Two-mode Dicke model of 10 + 20 qubits with a direct dipole coupling

Qubits with Pauli matrices X, Y, Z form groups of N = 10 and 20, and Σₛ sums over group s. They couple to two untruncated modes through q = a + a†, q′ = b + b† and yₛ = ΣₛXᵢ/√Nₛ. In units of a's quantum,
H = a†a + 2.25b†b + 0.5Σ₁Zᵢ + Σ₂Zᵢ + 0.3qy₁ + 0.4qy₂ − 0.3q′y₁ + 0.5q′y₂ − 0.25y₁y₂.
Enclose the ground energy E over all spin sectors, and ⟨q²⟩.

Bounds are rounded outwards (lower ones down, upper ones up), and product states' energies are rounded up. Gaps come from the printed numbers.

With |A|² = A†A, a†a = |a − a†|²/4 + q²/4 − 1/2, so the commuting coordinates x = (q, q′, y₁, y₂) have the potential xᵀKx/4, with K = [1, 0, 0.6, 0.8; 0, 2.25, −0.6, 1; 0.6, −0.6, 0, −0.5; 0.8, 1, −0.5, 0]. The qubits' splittings are Δ = 1, 2. If each group were an oscillator (Holstein–Primakoff), the squared frequencies would be the eigenvalues of diag(1, 2.25, 1, 2)(K + diag(0, 0, 1, 2)), so z⁴ − 11.0625z³ + 31.925z² − 24.19875z − 0.70245 = 0 and z ≈ −0.0280, 1.27, 2.83, 7.00. A negative root means that ⟨X⟩ = 0 is unstable at large N, so there is no estimate. A product state with ⟨X⟩ = 0.326, 0.174, and each mode in its best Gaussian state, gives E ≤ −25.010. Ritz's method on 18480 permutation-symmetric states about ⟨X⟩ = 0 gives E ≤ −25.332, a gain of C ≈ 0.322.

From below, subtract |A|²/4 for one operator A on each mode and each qubit, as if the ground state were a Gaussian in x.
For a: A = (a − a†) + 0.765q − 0.033q′ + 0.478y₁ + 0.351y₂. Its commutator leaves (0.765 − 1)/2 = −0.1175.
For b: A = 1.5(b − b†) − 0.05q + 1.454q′ − 0.245y₁ + 0.369y₂. Its commutator leaves (2.181 − 2.25)/2 = −0.0345.
For a qubit of group 1: A = −icY + 1.058(X − y₁/√10) + (0.428q − 0.146q′ + 0.858y₁ − 0.201y₂)/√10. Its own X has the weight 1.058 + (0.858 − 1.058)/10 = 1.038, so c = 1/1.038 ≈ 0.96339 makes the commutator supply 0.5Z. In the sum over the group, Σ(X − y/√N)² = N − y² and its cross terms cancel, so the group costs 10(c² + 1.058²)/4 ≤ 5.119.
For a qubit of group 2: A = −icY + 1.439(X − y₂/√20) + (0.478q + 0.335q′ − 0.305y₁ + 1.33y₂)/√20. Its own X has the weight 1.439 + (1.33 − 1.439)/20 = 1.43355, so c = 2/1.43355 ≈ 1.3951, and the cost is 20(c² + 1.439²)/4 ≤ 20.086.
Let W's rows be the linear forms in x that end each A. What is left of K is
K + diag(0, 0, 1.058², 1.439²) − WᵀW = [0.000607, 0.000303, 0.000646, 0.000223; 0.000303, 0.001254, −0.000553, 0.000161; 0.000646, −0.000553, 0.001666, 0.000735; 0.000223, 0.000161, 0.000735, 0.002058].
That is positive semidefinite, with the nonzero pivots 6.1e-4, 0.0011, 2.8e-4, 9.6e-4, so E ≥ −0.1175 − 0.0345 − 5.119 − 20.086 = −25.357.

With more digits, and with parts of W left out:
restriction | lower bound | gap/C | time
no x in the modes' A (adiabatic) | −26.655 | 4.1 | 10 ms
W diagonal | −26.905 | 4.9 | 10 ms
no q or q′ in the qubits' A | −25.625 | 0.91 | 10 ms
no y in the modes' A | −25.606 | 0.85 | 10 ms
no restriction | −25.354 | 0.068 | 10 ms

Re-optimized squares give H + 0.05q² ≥ −25.234 and H − 0.01q² ≥ −25.392. Subtracting E ≤ −25.332 and dividing shows 1.96 ≤ ⟨q²⟩ ≤ 6 in the ground state, where a's vacuum has 1.

With one thing changed, and C taken afresh in each row:
change | product state's ⟨X⟩ | its energy | oscillator estimate | E | gap/C
mode–qubit couplings × 0.25 | 0, 0 | −25.000000 | −25.034929 | [−25.034767, −25.034719] | 0.0014
× 0.5 | 0, 0 | −25.00000 | −25.07754 | [−25.07696, −25.07674] | 0.0029
× 0.75 | 0, 0 | −25.0000 | −25.1629 | [−25.1601, −25.1588] | 0.0082
× 1.5 | 0.907, 0.787 | −29.353 | unstable | [−29.675, −29.456] | 2.1
× 2 | 0.967, 0.927 | −40.853 | unstable | [−41.101, −40.897] | 4.6
each N × 4 | 0.326, 0.174 | −100.040 | unstable | [−100.417, −100.383] | 0.099
each N × 20 | 0.326, 0.174 | −500.204 | unstable | [−500.594, −500.507] | 0.29